Effective mass along ∇x from the ground state's density, in a rectangular lattice with plane group pg

In the infinite continuum, H = −∇² + (∇²√ρ)/√ρ has ground state √ρ, where

ρ = 1 − 0.8 C₁ − 0.25 C₂ + 0.4 C₃
C₁ = sin x sin y
C₂ = sin x cos y
C₃ = sin 2x cos y

The coordinates are the phases of the reciprocal basis vectors, in which ∇² = ∂x² + 2∂y². For small k along ∇x the lowest band is φ|k|². Bound φ = m/m*, which is also a mean-field condensate's superfluid fraction at this density.

Bounds are rounded outwards (lower ones down, upper ones up). Percentages come from the printed numbers.

For periodic u, the state √ρ exp(iκ(x + u)) has energy κ²J, where J = ⟨ρ|∇(x + u)|²⟩ is a mean over the cell. The best u is exact to order κ², so φ = min J. Subdividing the cell proves 0.09 ≤ ρ ≤ 1.91, so φ ≥ 0.09. By Cauchy–Schwarz, any conserved current also gives a lower bound. A uniform one gives φ ≥ 1/⟨1/ρ⟩ ≥ 0.67, and straight streamlines (Leggett) the mean of each line's harmonic mean, φ ≥ 0.71. At fixed x, ρ averages to 1, so no u(x) improves on φ ≤ 1.

Any u has a residual r = ∇·ρ∇(x + u), and correcting it would lower J by exactly ⟨r (−∇·ρ∇)⁻¹ r⟩. Replacing ρ there by its extremes puts the minimum between J − R/0.09 and J − R/1.91, where R = ⟨r (−∇²)⁻¹ r⟩. These 14 waves are needed, with −∇²f = tf:

wave | t | mean square
f₁ = cos x cos y | 3 | 1/4
f₂ = cos x sin y | 3 | 1/4
f₃ = cos 2x cos y | 6 | 1/4
f₄ = sin x | 1 | 1/2
f₅ = sin 2x | 4 | 1/2
f₆ = sin 3x | 9 | 1/2
f₇ = sin x sin 2y | 9 | 1/4
f₈ = sin x cos 2y | 9 | 1/4
f₉ = sin 2x sin 2y | 12 | 1/4
f₁₀ = sin 2x cos 2y | 12 | 1/4
f₁₁ = sin 4x | 16 | 1/2
f₁₂ = sin 3x sin 2y | 17 | 1/4
f₁₃ = sin 3x cos 2y | 17 | 1/4
f₁₄ = sin 4x cos 2y | 24 | 1/4

∇x·∇C₁ = f₂, ∇x·∇C₂ = f₁ and ∇x·∇C₃ = 2 f₃. So u = 0 has r = −0.25 f₁ − 0.8 f₂ + 0.8 f₃ and R = 0.25²×(1/4)/3 + 0.8²×(1/4)/3 + 0.8²×(1/4)/6 ≈ 0.08521, giving 0.053 ≤ φ ≤ 0.956, which gains nothing from below. Next vary u in f₁, f₂ and f₃.

−∇·(C₁∇f₁) = (3/2) f₉
−∇·(C₂∇f₁) = (1/2) f₅ + (3/2) f₁₀
−∇·(C₃∇f₁) = −(1/4) f₄ + (3/4) f₆ + (3/4) f₈ + (7/4) f₁₃
−∇·(C₁∇f₂) = (1/2) f₅ − (3/2) f₁₀
−∇·(C₂∇f₂) = (3/2) f₉
−∇·(C₃∇f₂) = (3/4) f₇ + (7/4) f₁₂
−∇·(C₁∇f₃) = −(3/2) f₇ + (5/2) f₁₂
−∇·(C₂∇f₃) = −(1/2) f₄ + (3/2) f₆ − (3/2) f₈ + (5/2) f₁₃
−∇·(C₃∇f₃) = 2 f₁₁ + 3 f₁₄

With coefficients c₁, c₂ and c₃, J = 1 + 0.125 c₁ + 0.4 c₂ − 0.4 c₃ + 0.75 c₁² + 0.75 c₂² + 1.5 c₃². Near its minimum, u = −0.08 f₁ − 0.27 f₂ + 0.13 f₃ has J ≈ 0.9148 and
r = −0.01 f₁ + 0.01 f₂ + 0.02 f₃ − 0.02425 f₄ − 0.118 f₅ + 0.07275 f₆ − 0.075 f₇ − 0.02475 f₈ − 0.19725 f₉ + 0.294 f₁₀ − 0.104 f₁₁ + 0.449 f₁₂ + 0.13725 f₁₃ − 0.156 f₁₄.
Then R ≈ 0.00898 (its largest parts being 33% from f₁₂, 20% from f₁₀ and 19% from f₅), so 0.815 ≤ φ ≤ 0.911. The best u has the symmetry of ∇x·∇ρ, and all such waves up to a cutoff give:

symmetrized waves in u | J ≤ | φ ≥ | φ ≤ | width/(1 − φ) | time
8 with t ≤ 6 | 0.913 | 0.829 | 0.909 | 81% | 0.9 ms
18 with t ≤ 17 | 0.905 | 0.882 | 0.904 | 22% | 0.7 ms
42 with t ≤ 36 | 0.9020 | 0.8964 | 0.9017 | 5.4% | 0.9 ms
93 with t ≤ 82 | 0.90111 | 0.90046 | 0.90108 | 0.63% | 10 ms
205 with t ≤ 179 | 0.900988 | 0.900954 | 0.900986 | 0.032% | 12 ms
423 with t ≤ 384 | 0.90098063 | 0.90097973 | 0.90098059 | 0.00087% | 52 ms

So 1.1099018 ≤ m*/m ≤ 1.1099029. Second order in ρ − 1 gives 1 − 0.08521, which is provably too high, by about 14% of 1 − φ. Along ∇y, φ lies in [0.8403, 0.8404], so that direction is heavier.

Changing the modulation gives:

ρ | second order | certified φ
1 − 0.4 C₁ − 0.125 C₂ + 0.2 C₃ | 0.9787 | [0.9780, 0.9781]
1 − 0.25 C₂ + 0.4 C₃ | 0.9681 | [0.9662, 0.9663]
1 − 0.8 C₁ + 0.4 C₃ | 0.9200 | [0.9096, 0.9097]
1 − 0.8 C₁ − 0.25 C₂ | 0.9415 | [0.9357, 0.9358]